Bounds on ground-state correlations in the attractive Hubbard model on the zigzag ladder at n = 2/3

Spin-½ electrons move on an infinite one-dimensional lattice. The bonds are of two types:
  α (first neighbours): j–(j+1), with t = 1
  β (second neighbours): j–(j+2), with t = 0.5
Each site has four bonds.

  H = −Σ_bonds t T_ij + Σ_sites U d_i,

with T_ij = Σ_σ (c†_iσ c_jσ + h.c.), n_i = n_i↑ + n_i↓ and d_i = n_i↑ n_i↓. Here U = −4. There are n = 2/3 electrons per site, and e is the ground-state energy per site. What can be proved about ⟨d_0⟩ and ⟨T_02⟩ and about other local means, in any ground state averaged over the translations and point symmetries of H?

Bounds and proved ranges are rounded outwards (lower ends down, upper ends up). Percentages and ratios come from the printed numbers.

Averaging also over spin rotations changes none of the means bounded here. The state's expectation values (moments) have the given density, and obey four more kinds of constraint. Minimizing and maximizing a mean over all symmetric moments that do so is a semidefinite program, whose dual certifies the range.

Positivity: ⟨O†O⟩ ≥ 0 for every O on one bond, and for all linear combinations of the following. Operators are taken from windows: those of radius 0 to 2, counted in bonds, around the site 0 hold 1, 5 and 9 sites. The largest supplies c_i; b_i. That of radius 1 supplies S_i; {n_i, n_i²}; c_i c_i; c†_i c_j; c_i c_j; ñ_i c_j; S_i c_j; c†_i c_j c_j; S_i S_j; S_i c_l; ñ_i c_l. Here a pair i, j is a bond; l is two bonds from i; ñ_i = n_i − 1; b_iσ = (2n_i,−σ − 1)c_iσ; S is the spin. Adjoints and all spin components are included. Positivity is also imposed for all O on the sites 0 1 2 3. These involve 729 moments and give e ≥ −2.0628.

Energy: a ground state lies below every trial state. Uncorrelated sites, filled at random so as to minimize just the on-site terms, have energy −4/3. A BCS state (on-site pair amplitudes up to 0.31) gives e ≤ −1.9116. Matrix-product states of bond dimension 16, 40 and 100 give e ≤ −2.0104, −2.0143 and −2.0147. So the moments' energy is held below −2.0147.

Stationarity: ⟨[H, O]⟩ = 0 for every number-conserving O. A search among O of low degree gave twelve independent equations with no new moments, raising the bound to −2.0624. Examples follow. We write P_ij = c†_i↑ c†_i↓ c_j↓ c_j↑ + h.c., X_ij = Σ_σ (c†_iσ c_jσ + h.c.) n_i,−σ, Y_ij = Σ_σ (c†_iσ c_jσ + h.c.)(n_i,−σ − n_j,−σ)², S_ij = ½ c†_i σ c_j + h.c. (σ being the Pauli matrices) and R_kij = c†_k↑ c†_k↓ (c_i↓ c_j↑ + c_j↓ c_i↑) + h.c.
O = Σ_σ n_i,−σ c†_iσ c_jσ − h.c., with i = 3, j = 2, gives after merging equivalent terms
  4⟨d_2⟩ − ⟨n_2 n_3⟩ + 4⟨S_2·S_3⟩ + 2⟨P_23⟩ + 0.5⟨X_23⟩ − 2⟨Y_23⟩ + ⟨X_13⟩ + 0.5⟨X_03⟩ − 0.25⟨n_1 T_23⟩ − 0.5⟨n_2 T_13⟩ + ⟨S_1·S_23⟩ + 2⟨S_2·S_13⟩ + 0.5⟨R_123⟩ + ⟨R_213⟩ − 0.25⟨n_3 T_25⟩ + ⟨S_3·S_25⟩ + 0.5⟨R_325⟩ = 0.
Without stationarity, the moments found at the lowest and highest ⟨d_0⟩ make it −0.65 and 0.73.
O = Σ_σ n_i,−σ c†_iσ c_jσ − h.c., with i = 4, j = 2, gives after merging equivalent terms
  2⟨d_2⟩ + ⟨X_23⟩ − 0.5⟨n_2 n_4⟩ + 2⟨S_2·S_4⟩ + ⟨P_24⟩ − 2⟨Y_24⟩ + ⟨X_14⟩ + 0.5⟨X_04⟩ − 0.5⟨n_2 T_34⟩ + 2⟨S_2·S_34⟩ + ⟨R_234⟩ − 0.5⟨n_4 T_25⟩ + 2⟨S_4·S_25⟩ + ⟨R_425⟩ − 0.25⟨n_4 T_26⟩ + ⟨S_4·S_26⟩ + 0.5⟨R_426⟩ = 0.
Without stationarity, the moments found at the lowest and highest ⟨d_0⟩ make it −0.30 and 0.30.

Stability: the state is a ground state of H − μN for some chemical potential μ, so ⟨O†[H − μN, O]⟩ ≥ 0. This is imposed for linear combinations of one-site operators from the window of radius 1. Since μ is unknown, they have to conserve N. For Hermitian O it is the sum rule ⟨[O, [H, O]]⟩ ≥ 0:
  O = d_0 gives 2⟨X_01⟩ + ⟨X_02⟩ ≥ 0;
  O = n_0 gives 2⟨T_01⟩ + ⟨T_02⟩ ≥ 0.

The table has the proved ranges as constraints are added, and then as some are weakened again.
constraints | ⟨d_0⟩ | ⟨T_02⟩ | seconds
single bonds and energy | 0.040 to 0.322 | −0.286 to 1.334 | 0.1
positivity and energy | 0.161 to 0.261 | 0.349 to 0.657 | 7
+ stationarity | 0.181 to 0.233 | 0.401 to 0.621 | 7
+ stability | 0.181 to 0.233 | 0.401 to 0.621 | 7
all four, with the mean-field ceiling −1.9116 | 0.159 to 0.254 | 0.235 to 0.746 | 7
no energy ceiling | 0.000 to 0.334 | −0.397 to 1.001 | 6
no energy ceiling and no stability | 0.000 to 0.334 | −0.981 to 1.001 | 5
For ⟨d_0⟩, stationarity narrows the range by 48%. With no ceiling it is 6.4 times as wide. For ⟨T_02⟩, stationarity narrows the range by 29%. With no ceiling it is 6.4 times as wide, and there stability cuts 29% of the range.

With all constraints, the proved ranges are these, beside uncertified values.
mean | bonds apart | proved range | best trial state | mean field
⟨d_0⟩ | 0 | 0.181 to 0.233 | 0.214 | 0.205
⟨T_02⟩ | 1 | 0.401 to 0.621 | 0.461 | 0.454
⟨T_01⟩ | 1 | 0.825 to 1.014 | 0.927 | 0.864
⟨T_04⟩ | 2 | −0.416 to 0.015 | −0.169 | −0.089
⟨T_03⟩ | 2 | −0.108 to 0.167 | 0.019 | 0.056
⟨S_0·S_1⟩ | 1 | −0.074 to −0.052 | −0.060 | −0.071
⟨S_0·S_2⟩ | 1 | −0.043 to −0.009 | −0.019 | −0.020
⟨S_0·S_3⟩ | 2 | −0.044 to 0.020 | −0.004 | −0.003
⟨S_0·S_4⟩ | 2 | −0.052 to 0.028 | −0.003 | −0.001
⟨n_0 n_1⟩ | 1 | 0.123 to 0.344 | 0.190 | 0.353
⟨n_0 n_2⟩ | 1 | 0.207 to 0.572 | 0.389 | 0.419
⟨n_0 n_3⟩ | 2 | 0.231 to 0.790 | 0.485 | 0.448
⟨n_0 n_4⟩ | 2 | 0.129 to 0.757 | 0.413 | 0.444
⟨P_02⟩ | 1 | −0.021 to 0.301 | 0.141 | 0.214
⟨P_01⟩ | 1 | 0.190 to 0.391 | 0.319 | 0.282
⟨P_03⟩ | 2 | −0.156 to 0.303 | 0.071 | 0.189

The sign of the spin correlation is antiferromagnetic for ⟨S_0·S_1⟩ and ⟨S_0·S_2⟩, and left open for ⟨S_0·S_3⟩ and ⟨S_0·S_4⟩. The ranges prove, for instance, ⟨T_01⟩ > ⟨T_02⟩ and ⟨S_0·S_2⟩ > ⟨S_0·S_1⟩. They exclude the mean-field value of ⟨n_0 n_1⟩. The energy itself is known to 7.0% of the 0.6814 gained over the uncorrelated sites: −2.0624 ≤ e ≤ −2.0147.